Borromean windows of ABCD and its parts, in Gaussian wells

Particles move in the three-dimensional continuum at zero total momentum, with H = Σkᵢpᵢ² + gΣxᵢⱼ v(rᵢⱼ), p = −i∇ and v(r) = −exp(−r²). Here k = ħ²/2m is 1/2 for A, 1/4 for B, 1 for C and 1/10 for D, and x is 1 for AB, 1.7 for AC, 0.8 for AD, 1.3 for BC, 0 for BD and 0 for CD. For ABC, ABD, ACD and ABCD, numbered as written, bound the critical g above which H has negative spectrum. Which can be bound while none of their parts is?

Bounds are rounded outwards (lower ones down, upper ones up), which can only narrow a proved window. The table's ratios come from the printed bounds, and are also rounded outwards.

Counting nodes at zero energy shows that p² + gv first binds at g₀ ∈ [2.684, 2.6841]. So a pair binds at g₀(kᵢ + kⱼ)/x, which is in [2.013, 2.014] for AB, [2.368, 2.369] for AC, [2.013, 2.014] for AD and [2.580, 2.581] for BC.
If the kinetic energy T is at least Σaᵢⱼpᵢⱼ², with each pᵢⱼ conjugate to rᵢⱼ, then H ≥ 0 for g ≤ g₀ min(a/x). The naive shares (kᵢ + kⱼ)/(number of bodies − 1) drop each pair's overall motion, and Hall and Post's (kᵢ + kⱼ)(mᵢ + mⱼ)/Σm do not. Better still, take a simplex with squared edges Dᵢⱼ, put (Dⱼₗ − Dᵢₗ)/2Dᵢⱼ of each spectator's pₗ into pᵢⱼ, match T whenever pᵢ = −pⱼ and the rest vanish, and tune D until a is nearly proportional to x. Shares and their equations are exact rationals, used unrounded, and decimals of a/x are rounded down. In the other direction, a trial state has negative energy above g = ⟨T⟩/⟨−Σxv⟩.

ABC. For AB, AC and BC, the naive a/x = (3/8, 15/34, 0.4807) gives 1.006, and Hall and Post's (9/14, 0.3781, 0.6868) gives 1.014. Edges D₁₂ = 17, D₁₃ = 27 and D₂₃ = 25 give p₁₂ = (p₁ − p₂)/2 − (1/17)p₃, p₁₃ = (p₁ − p₃)/2 + (4/27)p₂ and p₂₃ = (p₂ − p₃)/2 + (1/5)p₁. Matching needs
a₁₂ + 0.1238 a₁₃ + 0.09 a₂₃ ≈ 0.75
0.3123 a₁₂ + a₁₃ + 0.49 a₂₃ ≈ 1.5
0.1946 a₁₂ + 0.4201 a₁₃ + a₂₃ ≈ 1.25
so T ≈ 0.5646 p₁₂² + 0.9633 p₁₃² + 0.7354 p₂₃². Now a/x ≥ (0.5645, 0.5666, 0.5657), and nothing binds up to 1.515. A Gaussian with ⟨r²⟩ ≈ (2.39, 3.46, 3.23) has ⟨T⟩ ≤ 1.673 and ⟨Σxv⟩ ≤ −0.7544, so its energy is negative from g = 2.218.

ABD. For AB and AD, the naive a/x = (3/8, 3/8) gives 1.006, and Hall and Post's (9/32, 9/16) gives only 0.754. Edges D₁₂ = 41, D₁₃ = 33 and D₂₃ = 41 give p₁₂ = (p₁ − p₂)/2 + (4/41)p₃, p₁₃ = (p₁ − p₃)/2 and p₂₃ = (p₂ − p₃)/2 − (4/41)p₁. Matching needs
a₁₂ + (1/4) a₁₃ + 0.3571 a₂₃ ≈ 0.75
0.1620 a₁₂ + a₁₃ + 0.1620 a₂₃ ≈ 0.6
0.3571 a₁₂ + (1/4) a₁₃ + a₂₃ ≈ 0.35
so T ≈ 0.6245 p₁₂² + 0.4985 p₁₃² + 0.002375 p₂₃². Now a/x ≥ (0.6245, 0.6230), and nothing binds up to 1.672. A Gaussian with ⟨r²⟩ ≈ (3.20, 2.80, 3.33) has ⟨T⟩ ≤ 0.8417 and ⟨Σxv⟩ ≤ −0.3451, so its energy is negative from g = 2.440.

ACD. For AC and AD, the naive a/x = (15/34, 3/8) gives 1.006, and Hall and Post's (0.2036, 9/13) gives only 0.546. Edges D₁₂ = 208, D₁₃ = 30 and D₂₃ = 199 give p₁₂ = (p₁ − p₂)/2 + (13/32)p₃, p₁₃ = (p₁ − p₃)/2 − (3/20)p₂ and p₂₃ = (p₂ − p₃)/2 − (89/199)p₁. Matching needs
a₁₂ + 0.4225 a₁₃ + 0.8973 a₂₃ ≈ 1.5
0.0088 a₁₂ + a₁₃ + 0.0028 a₂₃ ≈ 0.6
0.8213 a₁₂ + 0.1225 a₁₃ + a₂₃ ≈ 1.1
so T ≈ 1.250 p₁₂² + 0.5890 p₁₃² + 0.001124 p₂₃². Now a/x ≥ (0.7353, 0.7362), and nothing binds up to 1.973. A Gaussian with ⟨r²⟩ ≈ (4.09, 2.18, 4.59) has ⟨T⟩ ≤ 1.337 and ⟨Σxv⟩ ≤ −0.4440, so its energy is negative from g = 3.012.

ABCD. For AB, AC, AD and BC, the naive a/x = (1/4, 5/17, 1/4, 0.3205) gives 0.671, and Hall and Post's (9/34, 0.1557, 9/17, 0.2828) gives only 0.417. Edges D₁₂ = 96, D₁₃ = 169, D₁₄ = 109, D₂₃ = 161, D₂₄ = 115 and D₃₄ = 197 give p₁₂ = (p₁ − p₂)/2 − (1/24)p₃ + (1/32)p₄, p₁₃ = (p₁ − p₃)/2 + (5/26)p₂ + (44/169)p₄, p₁₄ = (p₁ − p₄)/2 + (19/218)p₂ + (14/109)p₃, p₂₃ = (p₂ − p₃)/2 + (73/322)p₁ + (41/161)p₄, p₂₄ = (p₂ − p₄)/2 + (13/230)p₁ + (18/115)p₃ and p₃₄ = (p₃ − p₄)/2 − (30/197)p₁ − (23/197)p₂. Matching needs
a₁₂ + 0.0947 a₁₃ + 0.1704 a₁₄ + 0.0747 a₂₃ + 0.1967 a₂₄ + 0.0013 a₃₄ ≈ 0.75
0.2934 a₁₂ + a₁₃ + 0.1381 a₁₄ + 0.5281 a₂₃ + 0.01 a₂₄ + 0.4255 a₃₄ ≈ 1.5
0.2197 a₁₂ + 0.0574 a₁₃ + a₁₄ + 0.00078 a₂₃ + 0.3097 a₂₄ + 0.1209 a₃₄ ≈ 0.6
0.2101 a₁₂ + 0.4793 a₁₃ + 0.0017 a₁₄ + a₂₃ + 0.1180 a₂₄ + 0.3804 a₃₄ ≈ 1.25
0.2822 a₁₂ + 0.0046 a₁₃ + 0.3448 a₁₄ + 0.0602 a₂₃ + a₂₄ + 0.1469 a₃₄ ≈ 0.35
0.0053 a₁₂ + 0.5781 a₁₃ + 0.3949 a₁₄ + 0.5695 a₂₃ + 0.4310 a₂₄ + a₃₄ ≈ 1.1
so T ≈ 0.5376 p₁₂² + 0.9149 p₁₃² + 0.4273 p₁₄² + 0.6971 p₂₃² + 0.004725 p₂₄² + 0.0003757 p₃₄². Now a/x ≥ (0.5375, 0.5381, 0.5341, 0.5362), and nothing binds up to 1.433. A Gaussian with ⟨r²⟩ ≈ (2.34, 3.59, 2.78, 3.42, 2.91, 4.47) has ⟨T⟩ ≤ 1.902 and ⟨Σxv⟩ ≤ −0.9005, so its energy is negative from g = 2.113.

Sums of correlated Gaussians (their number and time in brackets) give upper bounds. A cluster also has negative spectrum once any part of it does, which gives the better upper bound 2.014 for ACD (from AD). The last column is the critical g relative to the g at which one of the cluster's pairs first binds, so it is at most 1.
cluster | critical g ≥ | ≤, small basis | ≤, large basis | ratio
ABC | 1.515 | 1.828 (8, 0.09 s) | 1.807 (32, 0.5 s) | [0.752, 0.898]
ABD | 1.672 | 1.926 (8, 0.1 s) | 1.900 (32, 0.5 s) | [0.830, 0.944]
ACD | 1.973 | 2.036 (8, 0.2 s) | 2.016 (32, 0.7 s) | [0.979, 1.000]
ABCD | 1.433 | 1.776 (10, 0.2 s) | 1.747 (48, 2.3 s) | [0.711, 0.868]
ABC is bound with no bound part for 1.807 < g ≤ 2.013. ABD is bound with no bound part for 1.900 < g ≤ 2.013. For ACD no window below the pair's 2.013 is proved. ABCD has negative spectrum before any pair does, but ABC is only excluded up to 1.515, so which of them binds first is undecided.